Slowest relaxation of a stirred mixture of 3 species

N particles react by
2A ⇌ A + B, k = 2 forward, 2 back
A + C ⇌ B + C, k = 3 forward, 3 back
A + C ⇌ 2C, k = 6 forward, 9 back
2B ⇌ 2C, k = 8 forward, 18 back
at rates k·nn′/N, or k·n(n − 1)/N for like reactants. Bound the master equation's least nonzero decay rate Δ, over all compositions, as N → ∞.

All bounds are rounded outwards (lower ones down, upper ones up). The percentage width comes from the printed bounds.

Write dp/dt = −Hp/N. Detailed balance holds at A:B:C = 3:3:2, so H is similar to a sum of positive terms hᵢⱼ, one for each pair of particles. Two particles: H = [[4,−2], [−4,2]] on AA,AB; H = [[9,0,−3,−18], [0,16,0,−36], [−3,0,3,0], [−6,−16,0,54]] on AC,BB,BC,CC. So a pair term has norm at most 67.129.

Upper bounds. The fractions obey a′ = −2a² + 2ab − 9ac + 3bc + 9c², b′ = 2a² − 2ab + 3ac − 16b² − 3bc + 36c², c′ = 6ac + 16b² − 45c². Near an equilibrium, linear observables are eigenfunctions up to an error of order 1/√N, so each nonzero eigenvalue x of the linearized dynamics is at least Δ. Its matrix is minus the Jacobian. For example, by composition A:B:C,
3:3:2 has [[12,−6,−9], [−6,54,−72], [−6,−48,81]]/4, x(4x² − 147x + 612) = 0, so Δ ≤ 4.787.

Lower bounds. H² sums products of pair terms that coincide (≥ 0), share one particle (T) or are disjoint (R ≥ 0). If T + tR ≥ κH for n particles and some fixed t, averaging over the n-subsets of N particles gives T + tR(n − 3)/(N − 3) ≥ κH(N − 2)/(n − 2). For large N the left side is at most H², so Δ ≥ κ/(n − 2). For n = 3, κ is the least generalized eigenvalue away from the zero mode. On the class of connected states on which H acts:
AAA,AAB,AAC,ABB,ABC,ACC,BBB,BBC,BCC,CCC: H = [[12,−4,0,0,0,0,0,0,0,0], [−12,8,0,−4,0,0,0,0,0,0], [0,0,22,0,−5,−18,0,0,0,0], [0,−4,0,20,0,−36,0,0,0,0], [0,0,−10,0,14,0,0,−6,−18,0], [0,0,−12,−16,0,72,0,0,−6,−54], [0,0,0,0,0,0,48,0,−36,0], [0,0,0,0,−3,0,0,22,0,−108], [0,0,0,0,−6,−6,−48,0,60,0], [0,0,0,0,0,−12,0,−16,0,162]], T = [[120,−56,0,16,0,0,0,0,0,0], [−168,80,0,−88,0,144,0,0,0,0], [0,0,330,0,−132,−558,0,30,198,972], [48,−88,0,136,0,−792,0,0,216,1944], [0,0,−264,0,144,234,0,−144,−198,648], [0,64,−372,−352,78,2664,288,576,−720,−9234], [0,0,0,0,0,216,1536,0,−1368,0], [0,0,30,0,−72,864,0,1362,0,−12312], [0,0,132,96,−66,−720,−1824,0,1836,162], [0,0,144,192,48,−2052,0,−1824,36,17820]], κ = −16.77
That proves nothing.

Lower bounds on Δ as n grows. Knabe's version uses only the n-particle gap ε and the pair term's norm, and the other columns are κ/(n − 2):
n | largest matrix | gap ε of H ≥ | Knabe (ε − 67.129)/(n − 2) | t = 0 | t = 1 | t = 100 | seconds
3 | 10 | 2.439 | none | fails (≈ −17) | fails (≈ −17) | fails (≈ −17) | 0.02
4 | 15 | 5.642 | none | fails (≈ −8.9) | fails (≈ −7.5) | fails (≈ −2.2) | 0.01
5 | 21 | 9.683 | none | fails (≈ −5.7) | fails (≈ −4.0) | 4.18 | 0.02
7 | 36 | 20.13 | none | fails (≈ −2.9) | fails (≈ −0.65) | 4.62 | 0.02
10 | 66 | 38.28 | none | fails (≈ −1.2) | 1.83 | 4.712 | 0.03
15 | 136 | 64.23 | none | 0.0804 | 3.40 | 4.747 | 0.1
25 | 351 | 112.5 | 1.97 | 1.03 | 4.12 | 4.766 | 0.8

So 4.766 ≤ Δ ≤ 4.787, a width of 0.44% of the upper bound. A worst state (uncertified) at n = 25, t = 100 has mean composition 38:37:25%, against 37.5:37.5:25.0% for the best equilibrium above.